One qubit and three modes with rotating-wave and transverse coupling

With Pauli matrices X, Y, Z and untruncated oscillators a, b and c, in units of a's quantum,
H = a†a + 1.5b†b + 1.5c†c + [(0.4X − 0.4iY)a† + h.c.] + 0.5X(b + b†) + X(c + c†).
Bound the ground energy E from below, by sums of squares and by constraints on the ground state's moments.

Bounds are rounded outwards (lower ones down, upper ones up). Gaps and percentages come from the printed numbers, unless stated otherwise.

H is real and commutes with Z(−1)^(a†a + b†b + c†c). A Ritz state with up to 10 quanta gives E ≤ −1.1131419, which is S ≈ 1.11 below the uncoupled level at 0. Dropping the squares A†A with A = 0.4X − 0.4iY + a, 1.5A†A with A = (1/3)X + b and 1.5A†A with A = (2/3)X + c leaves −173/150 − 0.32Z, so E ≥ −1.4734, a gap of 0.32 S.

Any other squares A†A may be dropped too, if what remains acts on the qubit alone. Letting A combine a, a†, b, b†, c, c† and qubit operators of the same symmetry gives −1.2467, closing 63% of that gap. Further terms in A, the best pair first, with the runners-up in brackets:
Za and Za†: −1.1655, 85% closed (in their place, the pair with Zc would reach about −1.1684 and that with Zb −1.2190).
Zc and Zc†: −1.1388, 93% closed (in their place, the pair with Zb would reach about −1.1568).
Zb and Zb†: −1.1344, 94% closed.

Pruned and rounded, such a certificate is H = R + Σ Qᵢⱼvᵢ†vⱼ, with Q positive semidefinite and given by its lower triangle:
v = (X, iY, a, b, b†, c, c†, Za, Za†),
Q = [0.877; 0, 0.194; 0, 0, 0.001; 0.46, 0.005, 0, 1.487; 0.04, 0.005, 0, 0, 0.013; 0.92, 0.011, 0, −0.023, 0, 1.452; 0.08, 0.011, 0, 0, 0.023, 0, 0.048; −0.26, 0.346, 0, −0.019, −0.052, −0.037, −0.103, 0.949; 0.14, 0.054, 0, 0.052, 0.019, 0.103, 0.037, 0, 0.05].
Expanding reproduces H's terms with oscillators, for example:
Xa: 0.346 + 0.054 = 0.4
iYa: 0.26 + 0.14 = 0.4
Xb: 0.46 + 0.04 = 0.5
Xc: 0.92 + 0.08 = 1
a†a: 0.001 + 0.949 + 0.05 = 1
b†b: 1.487 + 0.013 = 1.5
c†c: 1.452 + 0.048 = 1.5
iYb: −0.005 + 0.005 = 0
iYc: −0.011 + 0.011 = 0
c†b: −0.023 + 0.023 = 0
What remains is R = −1.182, so E ≥ −1.182. This short version closes 81% of the first gap.

Allowing every A that is linear in the oscillators is the same as minimizing ⟨H⟩ over moments of degree 2 with all ⟨A†A⟩ ≥ 0, and gives −1.1344. An eigenstate also has ⟨[H, O]⟩ = 0, which that optimum violates. Of the most violated cases, these four gain most, with shares from unrounded bounds:
[H, Xc] = −1 − 1.5Xc + 0.8(Zac − Za†c) has the mean 0.073. Imposed alone, it closes 13% of what is left.
[H, Xb] = −0.5 − 1.5Xb + 0.8(Zab − Za†b) has the mean 0.036. Imposed alone, it closes 3.0% of what is left.
[H, Xa] = −0.4 − 0.4Z − Xa + 0.8(Za² − Za†a) has the mean 0.040. Imposed alone, it closes 2.8% of what is left.
[H, iYc] = −Z − 1.5iYc − 0.8(Zac + Za†c) − Zbc − Zb†c − 2(Zc² + Zc†c) has the mean −0.067. Imposed alone, it closes 1.3% of what is left.
A ground state has ⟨O†[H, O]⟩ ≥ 0 as well, since O cannot lower its energy. The cases that limit the fourth moments are
O = a²: ⟨0.8Xa†²a − 0.8iYa†²a + 2a†²a²⟩ ≤ 0.
O = ab: ⟨0.5Xa†b†a + 0.4Xa†b†b − 0.4iYa†b†b + 2.5a†b†ab⟩ ≤ 0.
O = ac: ⟨Xa†c†a + 0.4Xa†c†c − 0.4iYa†c†c + 2.5a†c†ac⟩ ≤ 0.
O = b²: ⟨Xb†²b + 3b†²b²⟩ ≤ 0.
O = bc: ⟨Xb†c†b + 0.5Xb†c†c + 3b†c†bc⟩ ≤ 0.
O = c²: ⟨2Xc†²c + 3c†²c²⟩ ≤ 0.

In the table O runs over the products whose commutator fits the degree, and ⟨Oᵢ†[H, Oⱼ]⟩ is a positive matrix.
constraints | moments | lower bound | gap/S | time
degree 2: squares | 31 | −1.1344 | 0.019 | 10 ms
and [H, O] | 31 | −1.1287 | 0.014 | 20 ms
and O†[H, O] | 31 | −1.1287 | 0.014 | 30 ms
degree 4: squares alone | 219 | −1.1344 | 0.019 | 0.1 s
and O†[H, O] for O = a², ab, ac, b², bc, c² | 219 | −1.11404 | 8.1e-4 | 0.1 s
and [H, O] | 219 | −1.11369 | 4.9e-4 | 0.1 s
and O†[H, O] | 219 | −1.1131494* | 6.8e-6 | 0.2 s
*Proved, but the solver was too inaccurate to tell whether these constraints give more.
Squares of degree 4 alone gain nothing, as their quartic terms cannot cancel. The solver's residuals are bounded with the ground state's ‖aᵏψ‖ ≤ 0.8ᵏ, ‖bᵏψ‖ ≤ (1/3)ᵏ and ‖cᵏψ‖ ≤ (2/3)ᵏ, which follow from taking those powers for O. Maximizing ⟨H⟩ under the last row's constraints gives E ≤ −1.089 with no trial state.

With ⟨H⟩ held below the Ritz bound, the sixth row encloses these moments of the equal mixture of ground states:
moment | first row's optimum (uncertified) | proved
⟨Xa⟩ | −0.446 | [−0.4165, −0.4154]
⟨iYa⟩ | −0.231 | [−0.212, −0.209]
⟨Xb⟩ | −0.301 | [−0.2910, −0.2905]
⟨Xc⟩ | −0.602 | [−0.5819, −0.5810]
⟨a²⟩ | 0.086 | [0.0818, 0.0826]
⟨a†a⟩ | 0.223 | [0.192, 0.194]
⟨b†b⟩ | 0.092 | [0.0863, 0.0868]
⟨c†c⟩ | 0.368 | [0.3453, 0.3463]